Testing a local energy checked on a grid for a Hulthén potential with exponential terms

A particle in three dimensions has H = −∇² + V with V = −10/(e^r − 1) − 2e^(−r) − 4e^(−2r) (ħ²/2m = 1). E₀ is its lowest energy. The ground state has no node, so work among s states. On u = rψ, with u(0) = 0, H acts as −u″ + Vu. Put z = 1 − e^(−r) ∈ (0, 1), so that z′ = 1 − z and V = −10/z + 4 + 10z − 4z². Let C be the least value of Hξ/ξ at z = 1/4, 1/2 and 3/4, where ξ > 0 stands for u and has −ξ′/ξ = 6 − 2/z. Prove or refute the claim E₀ ≥ C.

Bounds are rounded outwards (lower ones down, upper ones up), and in the proof C is rounded towards E₀. Gaps and percentages come from the rounded numbers as printed.

The local energy is −10/z + 4 + 10z − 4z² + (2/z² − 2/z) − (4/z² − 24/z + 36) = −2/z² + 12/z − 32 + 10z − 4z², with the values
  z = 1/4: −32 + 48 − 32 + 5/2 − 1/4 = −55/4
  z = 1/2: −8 + 24 − 32 + 5 − 1 = −12
  z = 3/4: −32/9 + 16 − 32 + 15/2 − 9/4 = −515/36
so C = −515/36 > −14.31. But at z = 1/6 it is −72 + 72 − 32 + 5/3 − 1/9 = −274/9, which is lower, so Barta's inequality with ξ does not give C.

The state u = z e^(−ar) has ⟨zⁿ⁺¹⟩/⟨zⁿ⟩ = (n + 3)/(2a + n + 3), and kinetic energy a(a + 1). So ⟨H⟩ = a(a + 1) − 10(a + 1) + 4 + 30/(2a + 3) − 24/((a + 2)(2a + 3)), which has a minimum near a = 4.65, and a = 5 gives E₀ ≤ 30 − 60 + 4 + 30/13 − 24/91 = −2180/91 < −23.95. That is less than C, so the claim is false.

A valid lower bound. For real W(r), integrating ‖u′ + Wu‖² by parts gives H = A†A + U, with A = d/dr + W and U = V + W′ − W² (it is enough to treat u that vanish near r = 0). As A†A ≥ 0, E₀ ≥ inf U, and a number lies under U if the difference can be written with no negative term. With W = a/z + b + kz, U = −(a² + a)/z² + (−2ab + a − 10)/z − 2ak − b² + k + 4 + (−2bk − k + 10)z − (k² + 4)z², and inf U is largest near a = −1.00, b = 5.56 and k = 0.372. For W = −1/z + 67/12 + z/3,
  W′ = 1/z² − 1/z + 1/3 − z/3 and W² = 1/z² − 67/(6z) + 4393/144 + 67z/18 + z²/9
  U = 1/(6z) − 3769/144 + 107z/18 − 37z²/9
  z(U + 9737/400) = 1/6 − 412z/225 + 107z²/18 − 37z³/9 = (z − 1/5)²(25/6 − 37z/9) + 2z²/15 ≥ 0
so E₀ ≥ −9737/400 > −24.35.

So −24.35 ≤ E₀ ≤ −23.95, a gap of 1.7% of the binding energy. Numerically (uncertified) E₀ ≈ −24.086. On the same scale the lower bound misses it by 1.1%, and the upper by 0.56%. C ≈ −14.306 lies above the numerical E₀ by 41% of that scale.